Sturmian bounds for LiHe₂H₃⁹⁺ as a piece of the square lattice

Nuclei 1–6, of charges 1, 1, 2, 2, 1, 3, are fixed in the xy plane at (0,0), (0,1), (1,1), (2,1), (3,0) and (3,1), in units of 0.6. An electron in ℝ³, at distances r₁, …, r₆ from them, has H = −½Δ − 1/r₁ − 1/r₂ − 2/r₃ − 2/r₄ − 1/r₅ − 3/r₆ in atomic units. We enclose its ground energy E.

Bounds are rounded outwards (lower ones down, upper ones up), and the ratios Mv/v up for E's lower bound and down for its upper one. Gaps and percentages of −E come from the printed bounds.

The point group is Cs, and no two sites are equivalent. The table gives the distances Rᵢⱼ, the potential of the other charges Zⱼ, and ⟨H⟩ (rounded up) in each nucleus's own 1s orbital. Distances, overlaps and matrices are shown rounded, but used unrounded.
site | to 1 | to 2 | to 3 | to 4 | to 5 | to 6 | Σ Zⱼ/Rᵢⱼ | 1s energy
1 | 0 | 0.6 | 0.849 | 1.34 | 1.8 | 1.90 | 7.65 | −6.16
2 | 0.6 | 0 | 0.6 | 1.2 | 1.90 | 1.8 | 8.86 | −6.45
3 | 0.849 | 0.6 | 0 | 0.6 | 1.34 | 1.2 | 9.42 | −10.2
4 | 1.34 | 1.2 | 0.6 | 0 | 0.849 | 0.6 | 11.1 | −11.2
5 | 1.8 | 1.90 | 1.34 | 0.849 | 0 | 0.6 | 9.93 | −6.90
6 | 1.90 | 1.8 | 1.2 | 0.6 | 0.6 | 0 | 7.75 | −11.8
Site 6 gives E ≤ −11.8, and merging all 10 units of charge gives E ≥ −50.

In the inner product of −½Δ + k²/2, k/rᵢ = Σₙ Pᵢₙ/n, where Pᵢₙ projects on the n² Sturmians of shell n about site i (hydrogen orbitals, all with exponent k). So H ≥ −k²/2 exactly when K = Σ ZᵢPᵢₙ/n is at most k (Birman–Schwinger). Past shell N, replacing 1/n by 1/(N+1) raises K and gives a lower bound on E, while replacing it by 0 gives an upper bound. As Σₙ Pᵢₙ = 1, either leaves a finite matrix.

For N = 1, K ≤ 5 + ½Σ ZᵢPᵢ₁, and that sum's nonzero eigenvalues are those of Mᵢⱼ = S(Rᵢⱼ)Zⱼ, with the overlap S(R) = (1+kR)e^(−kR). For a positive v, the top one lies between the least and greatest (Mv)ᵢ/vᵢ (Collatz–Wielandt). At k = 6.6, S(0.6) = 0.095, S(0.849) = 0.024, S(1.2) = 0.0032, S(1.34) = 0.0014 and the rest are under 0.0005. Here are M and a v:
M | 1 | 2 | 3 | 4 | 5 | 6 | v | Mv/v
1 | 1 | 0.095 | 0.049 | 0.003 | <0.001 | <0.001 | 1 | 1.147
2 | 0.095 | 1 | 0.189 | 0.006 | <0.001 | <0.001 | 1 | 1.291
3 | 0.024 | 0.095 | 2 | 0.189 | 0.001 | 0.010 | 1 | 2.329
4 | 0.001 | 0.003 | 0.189 | 2 | 0.024 | 0.284 | 1 | 2.786
5 | <0.001 | <0.001 | 0.003 | 0.049 | 1 | 0.284 | 1 | 1.620
6 | <0.001 | <0.001 | 0.006 | 0.189 | 0.095 | 3 | 2 | 3.146
So K ≤ 5 + 3.146/2 ≤ 6.6, and E ≥ −21.78.
For the upper bound, K ≥ Σ ZᵢPᵢ₁. At k = 3.7, S(0.6) = 0.350, S(0.849) = 0.179, S(1.2) = 0.064, S(1.34) = 0.042, S(1.8) = 0.0098 and S(1.90) = 0.0072. Here are M and a v:
M | 1 | 2 | 3 | 4 | 5 | 6 | v | Mv/v
1 | 1 | 0.350 | 0.359 | 0.083 | 0.010 | 0.022 | 0 | –
2 | 0.350 | 1 | 0.699 | 0.128 | 0.007 | 0.029 | 0 | –
3 | 0.179 | 0.350 | 2 | 0.699 | 0.042 | 0.193 | 2 | 3.921
4 | 0.042 | 0.064 | 0.699 | 2 | 0.179 | 1.049 | 4 | 3.750
5 | 0.010 | 0.007 | 0.083 | 0.359 | 1 | 1.049 | 2 | 4.423
6 | 0.007 | 0.010 | 0.128 | 0.699 | 0.350 | 3 | 5 | 3.750
So K reaches 3.750 ≥ 3.7, and E ≤ −6.845.

More shells, with k tuned, give these bounds in interval arithmetic. Only functions invariant under Cs are needed, as the ground state is positive.
N | functions | tail 10/(N+1) | lower | upper | gap/(−E) | time
1 | 6 | 5 | −21.4 | −7.1 | 110% | 40 ms
2 | 24 | 10/3 | −15.6 | −9.6 | 46% | 30 ms
3 | 60 | 5/2 | −14.1 | −11.3 | 22% | 30 ms
4 | 120 | 2 | −13.5 | −12.1 | 11% | 40 ms
6 | 336 | 10/7 | −13.17 | −12.80 | 2.8% | 0.1 s
8 | 720 | 10/9 | −13.11 | −12.95 | 1.2% | 0.4 s
11 | 1716 | 5/6 | −13.074 | −13.016 | 0.45% | 2.5 s
From N = 6 to 11 the gap falls like N^−3.1. The upper bound passes site 6's −11.8 by N = 4. An uncertified Ritz calculation in 321 Gaussians gives −13.052.

A cut only misprices the weight beyond it. Here, uncertified, are the N = 11 trial state's weights ⟨Pᵢₙ⟩ in percent, the Gaussians' ⟨1/rᵢ⟩ = −∂E/∂Zᵢ, and the same derivative of the N = 2 lower bound.
site | n=1 | 2 | 3 | 4 | 5 | 6 | 7 | n>7 | ⟨1/rᵢ⟩ | at N=2
1 | 0.2 | 1.8 | 7.7 | 18.1 | 24.4 | 19.7 | 10.3 | 17.8 | 0.674 | 1.58
2 | 0.6 | 3.7 | 11.4 | 20.4 | 23.6 | 17.1 | 8.3 | 14.9 | 0.742 | 1.58
3 | 10.6 | 20.1 | 28.6 | 21.4 | 9.1 | 3.5 | 2.0 | 4.7 | 1.33 | 1.67
4 | 47.1 | 32.9 | 14.9 | 1.4 | 1.6 | 0.6 | 0.3 | 1.2 | 2.41 | 2.43
5 | 8.6 | 32.1 | 37.5 | 12.9 | 4.1 | 1.6 | 0.9 | 2.3 | 1.46 | 1.95
6 | 50.2 | 28.6 | 13.8 | 4.6 | 1.4 | 0.5 | 0.3 | 0.6 | 2.50 | 4.36
So ⟨−½Δ⟩ ≈ −13.05 + 0.674 + 0.742 + 2×1.33 + 2×2.41 + 1.46 + 3×2.50 ≈ 4.8. Cutting only some sites from 8 shells to 2 drops the lower bound from −13.11 to −13.65 for {1} (4.1% of −E), −13.60 for {2} (3.8%), −13.60 for {3} (3.8%), −13.23 for {6} (0.92%), −13.21 for {5} (0.77%) and −13.20 for {4} (0.69%).

Multiplying every length by t, at N = 8, with the nuclear repulsion U ≥ 45.35/t:
t | E | gap/(−E) | E + U at least
0.25 | [−28.507, −28.474] | 0.12% | 152
0.5 | [−19.909, −19.853] | 0.28% | 70.7
0.75 | [−15.655, −15.563] | 0.59% | 44.8
1 | [−13.11, −12.95] | 1.2% | 32.2
1.25 | [−11.42, −11.18] | 2.1% | 24.8
1.5 | [−10.25, −9.90] | 3.5% | 19.9
2 | [−8.86, −8.13] | 9.0% | 13.8
E rises with t (Lieb–Simon), so each row's lower bound holds out to the next, starting from −50 at t = 0. That keeps E + U above Li²⁺'s −4.5 for all t ≤ 2.